An electron in an orthorhombic nanocrystal with 10 facets

In nm, the crystal is cut out by x ≤ 5, y ≤ 4, z ≤ 5 and y + z ≤ 7, with their images under all sign changes. Bound the lowest eigenvalue λ of the continuum −∇² with hard walls, and the confinement energy 38.1λ/m meV for an effective mass of m = 0.067 electron masses.

Bounds are rounded outwards (lower ones down, upper ones up). Gaps, percentages and energies in meV come from the printed bounds.

facet | copies | corners | area | distance from (0, 0, 0) | copies×area/distance
x = 5 | 2 | (5, −4, −3), (5, −2, −5), (5, 2, −5), (5, 4, −3), (5, 4, 3), (5, 2, 5), (5, −2, 5), (5, −4, 3) | 72 | 5 | 144/5
y = 4 | 2 | (−5, 4, −3), (−5, 4, 3), (5, 4, 3), (5, 4, −3) | 60 | 4 | 30
z = 5 | 2 | (−5, −2, 5), (5, −2, 5), (5, 2, 5), (−5, 2, 5) | 40 | 5 | 16
y + z = 7 | 4 | (−5, 4, 3), (−5, 2, 5), (5, 2, 5), (5, 4, 3) | 20√2 | 7√2/2 | 160/7

The volume is 240 + 160 + 400/3 + 560/3 = 720, and a ball of that volume has a lower level (Faber–Krahn), so λ ≥ 0.3192. A trial state that is constant on scaled copies of the surface gives λ ≤ π²Σ(area/distance)/(3×volume) ≈ π²×97.657/(3×720.00), at most 0.4463.

The section at height z or −z has the area S = 80 for 0 ≤ z ≤ 3 and 140 − 20z for 3 ≤ z ≤ 5. By Faber–Krahn in the plane it costs at least V = (2.4048255…)²π/S, so the lowest level of −f″ + Vf is a lower bound. With each slab's least V, integrate −f″ + Vf = 0.328f downwards from f(5) = 0:

down to z | largest S | V ≥ | −f′/f
4.75 | 45.00 | 0.403 | 4.01
4.5 | 50.00 | 0.363 | 2.01
4.25 | 55.00 | 0.330 | 1.34
4 | 60.00 | 0.302 | 0.997
3.75 | 65.00 | 0.279 | 0.788
3.5 | 70.00 | 0.259 | 0.644
3.25 | 75.00 | 0.242 | 0.536
3 | 80.00 | 0.227 | 0.450
2.75 | 80.00 | 0.227 | 0.382
2.5 | 80.00 | 0.227 | 0.325
2.25 | 80.00 | 0.227 | 0.277
2 | 80.00 | 0.227 | 0.236
1.75 | 80.00 | 0.227 | 0.199
1.5 | 80.00 | 0.227 | 0.165
1.25 | 80.00 | 0.227 | 0.134
1 | 80.00 | 0.227 | 0.105
0.75 | 80.00 | 0.227 | 0.078
0.5 | 80.00 | 0.227 | 0.052
0.25 | 80.00 | 0.227 | 0.026
0 | 80.00 | 0.227 | 0.00082

With no node and f still growing at the middle, λ ≥ 0.328. Among states even under x → −x, y → −y and z → −z, Liu's Crouzeix–Raviart bound (8722 faces) puts the first two levels above 0.343 and 0.981. Given the second, Lehmann–Goerisch turns each Ritz upper bound into a lower one, here with polynomials on 73 tetrahedra:

degree | functions | lower | upper | gap/upper | time
2 | 98 | 0.3606 | 0.3651 | 1.2% | 10 ms
3 | 328 | 0.36217 | 0.36239 | 0.061% | 30 ms
4 | 776 | 0.362247 | 0.362284 | 0.010% | 70 ms
6 | 2618 | 0.3622621 | 0.3622673 | 0.0014% | 0.4 s

With 0.3622621 ≤ λ ≤ 0.3622673, the energy is 206.002 to 206.006 meV, of which Faber–Krahn proves 88% and the slices 91%. The lowest level that is odd under x → −x lies in [0.658319, 0.658377], by the same method, so it is 168.35 to 168.39 meV higher. The lowest level that is odd under y → −y lies in [0.84496, 0.84516], by the same method, so it is 274.48 to 274.61 meV higher. The lowest level that is odd under z → −z lies in [0.68376, 0.68393], by the same method, so it is 182.81 to 182.92 meV higher.